Classical spins with off-diagonal terms on the NbO net, with J₁, J₂ and Γ₂

The infinite NbO net consists of the integer points (x, y, z) with one or two odd coordinates, with metric R² = x² + y² + z². Each site has a classical unit vector S in three dimensions, and each pair of class 1 has the energy J₁ S·S′ and each pair of class 2 has the energy J₂ S·S′ − Γ₂ n_αn_β(S_αS′_β + S_βS′_α). For the separation (x, y, z) from S to S′, n is the shortest integer vector along it, and α, β are the axes on which n is not zero.

class | R² | example | pairs per site
1 | 1 | (1,0,0) to (1,1,0) | 2
2 | 2 | (1,0,0) to (0,1,0) | 4

Bound the ground-state energy per site, E₀, for (J₁, J₂, Γ₂) = (−3, 1, −1), (−1, −1, −3), (5, 1, −1) and (−5, 3, 3).

Lower bounds given as decimals are rounded down. Gaps come from the printed bounds.

The Luttinger–Tisza method relaxes |S| = 1 on every site to ⟨|S|²⟩ = 1 on average. The energy is then a quadratic form in Fourier modes, so E₀ ≥ min λ(k), where λ is the lowest eigenvalue of Λ = ½ Σ M e^(ik·r), summed over the separations r from one sublattice to another, with M the matrix of a bond S·MS′. Here k·r = ux + vy + wz, and the sublattices are those of (0,0,1), (0,1,0) and (1,0,0). The nonzero upper entries are
Λ(1x,2x) = Λ(1y,2y) = Λ(1z,2z) = J₁ cos u + 2J₂ cos v cos w
Λ(1x,3x) = Λ(1y,3y) = Λ(1z,3z) = J₁ cos v + 2J₂ cos u cos w
Λ(1x,3z) = Λ(1z,3x) = 2Γ₂ sin u sin w
Λ(1y,2z) = Λ(1z,2y) = 2Γ₂ sin v sin w
Λ(2x,3x) = Λ(2y,3y) = Λ(2z,3z) = J₁ cos w + 2J₂ cos u cos v
Λ(2x,3y) = Λ(2y,3x) = 2Γ₂ sin u sin v

Symmetric points of the zone, with some exact eigenvalues, are:
k₁ = (0°, 0°, 0°): −J₁ − 2J₂ (×6), 2J₁ + 4J₂ (×3)
k₂ = (180°, 0°, 0°): J₁ − 2J₂ (×6), 4J₂ − 2J₁ (×3)
k₃ = (90°, 90°, 0°): −J₁ − 2Γ₂, J₁ − 2Γ₂, −J₁, 0 (×3), J₁, 2Γ₂ − J₁, J₁ + 2Γ₂
k₄ = (90°, 90°, 90°): −2Γ₂ (×5), 2Γ₂ (×3), 4Γ₂

For (−3, 1, −1), the largest singular value of M is 3 in class 1 and 2 in class 2, so term by term E₀ ≥ −2·3 − 4·2 = −14.
In floating point, λ = −2, −5, −5, −4 at the symmetric points. The least found is −5, at k₂ and k₃. A grid of N steps along each reciprocal period misses at most B(2π/N)²/8, where B sums bounds on Λ's second derivatives in those phases. With B = 45/4, the grids N = 8, 64, 128 (refined only where needed, in interval arithmetic) each have the least λ = −5, and so prove E₀ ≥ −5.87, −5.014, −5.0034, in 10 s.
Coplanar spins with periods (2,0,0), (0,2,0), (0,0,2), pointing along [0,1,1] at (1,0,0); [1,−1,0] at (0,1,0); [−1,0,−1] at (0,0,1); [1,0,1] at (1,1,0); [−1,1,0] at (1,0,1); [0,−1,−1] at (0,1,1), have energies per site, coupling by coupling, of (−3, −2, 0) and E = −5. So −5.0034 ≤ E₀ ≤ −5. Relative to the size of the upper bound, the gaps were 180% (terms) and 0.068% (Luttinger–Tisza, all from the grid and rounding).

For (−1, −1, −3), the largest singular value of M is 1 in class 1 and 4 in class 2, so term by term E₀ ≥ −2·1 − 4·4 = −18.
Here λ = −6, −2, −7, −12 at the symmetric points. The least found is −12, at k₄. With B = 75/4, the grids N = 8, 64, 8192 each have the least λ = −12, and so prove E₀ ≥ −13.5, −12.023, −12.0001, in 1 s.
Noncoplanar spins with periods (2,2,0), (2,0,2), (0,2,2), pointing along [−1,0,0] at (1,0,0), (0,1,1); [0,−1,0] at (0,1,0), (1,0,1); [0,0,−1] at (0,0,1), (1,1,0); [1,0,0] at (3,0,0), (2,1,1); [0,1,0] at (2,1,0), (3,0,1); [0,0,1] at (2,0,1), (3,1,0), have energies (0, 0, −12) and E = −12. So −12.0001 ≤ E₀ ≤ −12. The gaps were 50% (terms) and 0.00083% (Luttinger–Tisza, all from the grid and rounding).

For (5, 1, −1), the largest singular value of M is 5 in class 1 and 2 in class 2, so term by term E₀ ≥ −2·5 − 4·2 = −18.
Here λ = −7, −6, −7, −4 at the symmetric points. The least found is −7, at k₁ and k₃. With B = 27/2, the grids N = 8, 64 each have the least λ = −7, and so prove E₀ ≥ −8.1, −7.017, in 6 s.
Coplanar spins with periods (1,1,1), (1,−1,1), (−1,1,1), pointing along [0,−1,1] at (1,0,0); [−1,0,−1] at (0,1,0); [1,1,0] at (0,0,1), have energies (−5, −2, 0) and E = −7. So −7.017 ≤ E₀ ≤ −7. The gaps were 157% (terms) and 0.24% (Luttinger–Tisza, all from the grid and rounding).

For (−5, 3, 3), the largest singular value of M is 5 in class 1 and 6 in class 2, so term by term E₀ ≥ −2·5 − 4·6 = −34.
Here λ = −1, −11, −11, −6 at the symmetric points. The least found is −11, at k₂ and k₃. With B = 123/4, the grids N = 8, 64, 128 each have the least λ = −11, and so prove E₀ ≥ −13.4, −11.038, −11.0093, in 10 s.
Coplanar spins with periods (2,0,0), (0,2,0), (0,0,2), pointing along [0,−1,−1] at (1,0,0); [1,1,0] at (0,1,0); [−1,0,1] at (0,0,1); [1,0,−1] at (1,1,0); [−1,−1,0] at (1,0,1); [0,1,1] at (0,1,1), have energies (−5, −6, 0) and E = −11. So −11.0093 ≤ E₀ ≤ −11. The gaps were 209% (terms) and 0.085% (Luttinger–Tisza, all from the grid and rounding).